Completing the square for H₈⁷⁺ as a hexagonal umbrella

Nucleus 1 (charge 1) is at (0,0,0); nuclei 2–7 (charge 1) are at height z = −0.8, 2 from the z axis, at azimuths 0°, 60°, …, 300°; nucleus 8 (charge 1) is at (0,0,2.4). They are held fixed. An electron in ℝ³, at distances r₁, …, r₈ from them, has H = −½Δ − 1/r₁ − … − 1/r₈ in atomic units. We bound its ground energy E from below by an inequality that holds point by point.

Bounds are rounded outwards (lower ones down, upper ones up). Gaps, and the percentages of them closed, come from the printed numbers.

For any real vector field F, ‖∇ψ + Fψ‖² ≥ 0 shows that E is at least the infimum of W = V + ½div F − ½|F|², V being H's potential. With unit vectors uᵢ pointing away from the nuclei, div uᵢ = 2/rᵢ. So F = u₁ + u₂ + u₃ + u₄ + u₅ + u₆ + u₇ + u₈ cancels V exactly, but reaches |F| = 8 far away and proves only E ≥ −32.

The point group C₆v makes the sites within {2–7} equivalent. The distances are
site | to 1 | to 2 | to 3 | to 4 | to 5 | to 6 | to 7 | to 8
1 | 0 | 2.15 | 2.15 | 2.15 | 2.15 | 2.15 | 2.15 | 2.4
2 | 2.15 | 0 | 2 | 3.46 | 4 | 3.46 | 2 | 3.77
8 | 2.4 | 3.77 | 3.77 | 3.77 | 3.77 | 3.77 | 3.77 | 0

Keep those cusps but let F = Σ fᵢuᵢ weaken with tᵢ = rᵢ/(rᵢ + 2.5). Then V + ½div F = Σ [(fᵢ − Zᵢ)/rᵢ + ½uᵢ·∇fᵢ], Zᵢ being the charges. Tuning the coefficients, and then searching among round ones nearby, gives
f₁ = 1 − 2t₁ + 0.5t₁² + t₁(t₂+t₃+t₄+t₅+t₆+t₇) − t₁t₈,
f₂ = 1 − 2t₂ − 4.5t₂² + 2.5t₂(t₃+t₇) + 0.5t₂(t₄+t₆) − 1.5t₂t₅ + 0.5t₂t₈,
f₈ = 1 − 2t₈ − 2t₈² − 1.5t₈t₁ + 0.5t₈(t₂+t₃+t₄+t₅+t₆+t₇),
and the others by symmetry. Far away every t is 1, so Σ fᵢ = 4.5 + 6×(−0.5) + (−1.5) = 0 and W = 0. At some nearer points, in floating point, with W from the two rounded columns before it:
point | all tᵢ | all fᵢ | V + ½div F | ½F² | W
centroid | 0.11 0.45 0.45 0.45 0.45 0.45 0.45 0.52 | 1.03 0.21 0.21 0.21 0.21 0.21 0.21 0.04 | −3.598 | 0.288 | −3.886
midway 2–3 | 0.43 0.29 0.29 0.51 0.59 0.59 0.51 0.59 | 1.18 0.62 0.62 −0.11 0.04 0.04 −0.11 −0.45 | −3.300 | 0.311 | −3.611
midway 1–2 | 0.30 0.30 0.42 0.52 0.55 0.52 0.42 0.54 | 1.10 0.61 0.23 0.04 0.10 0.04 0.23 −0.18 | −3.553 | 0.158 | −3.711
midway 1–8 | 0.32 0.53 0.53 0.53 0.53 0.53 0.53 0.32 | 1.33 0.02 0.02 0.02 0.02 0.02 0.02 0.50 | −2.856 | 0.438 | −3.294
midway 2–4 | 0.34 0.41 0.29 0.41 0.51 0.55 0.51 0.57 | 1.09 0.24 0.64 0.24 0.05 0.12 0.05 −0.33 | −3.565 | 0.115 | −3.680
At a nucleus W stays finite, but can depend on the direction of approach: −3.87 ± 0.05 at 1, −3.56 ± 0.37 at 2 and −3.20 ± 0.67 at 8. The lowest value that a search finds is −3.986, at the distances 1.3, 2.6, 3.4, 3.4, 2.6, 1.6, 1.6, 2.4 from the nuclei. Points prove nothing between them, so interval arithmetic covers space, up to symmetry, with about 30000 boxes, and proves W ≥ −3.99 in all of them and beyond. Hence E ≥ −3.99.

W is concave in the coefficients, so tuning them is a convex problem. The proved floors below come from unrounded coefficients, tuned with a penalty on their size and a margin far away to spare boxes; the last column is the optimum without those, on sample points and uncertified. If ten million boxes give no proof, the penalty is raised, and the table counts only the last try. Gaps are measured from the top of −3.7399 ≤ E ≤ −3.7376, which 17 Sturmian shells give in 1.3 s.
terms in fᵢ | coefficients | E ≥ | gap/(−E) | boxes | time | optimum
tᵢ | 3 | −5.28 | 41% | 2000 | 0.2 s | −5.21
up to tᵢ² | 6 | −4.49 | 20% | 700000 | 1.4 s | −4.46
up to tᵢ⁴ | 12 | −4 | 7.0% | 100000 | 0.6 s | −3.97
up to tᵢ², tᵢtⱼ | 15 | −3.808 | 1.9% | 5000000 | 32 s | −3.781
up to tᵢ³, tᵢtⱼ | 18 | −3.785 | 1.3% | 5000000 | 37 s | −3.771
up to tᵢ⁴, tᵢtⱼ, tᵢ²tⱼ, tᵢtⱼ² | 39 | −3.758 | 0.55% | 7000000 | 49 s | −3.746

From the optimum −4.46, two more powers of tᵢ close 68% of the gap, and the products tᵢtⱼ instead close 94%. Leaving out one product and its symmetric partners lowers the optimum −3.781 to −3.859 for t₁t₂ (2.15 apart), −3.842 for t₂t₈ (3.77 apart), −3.833 for t₁t₈ (2.4 apart) and −3.794 for t₂t₅ (4 apart), but widens the fourth row's optimal gap by under a fifth for t₂t₃ (2 apart) or t₂t₄ (3.46 apart).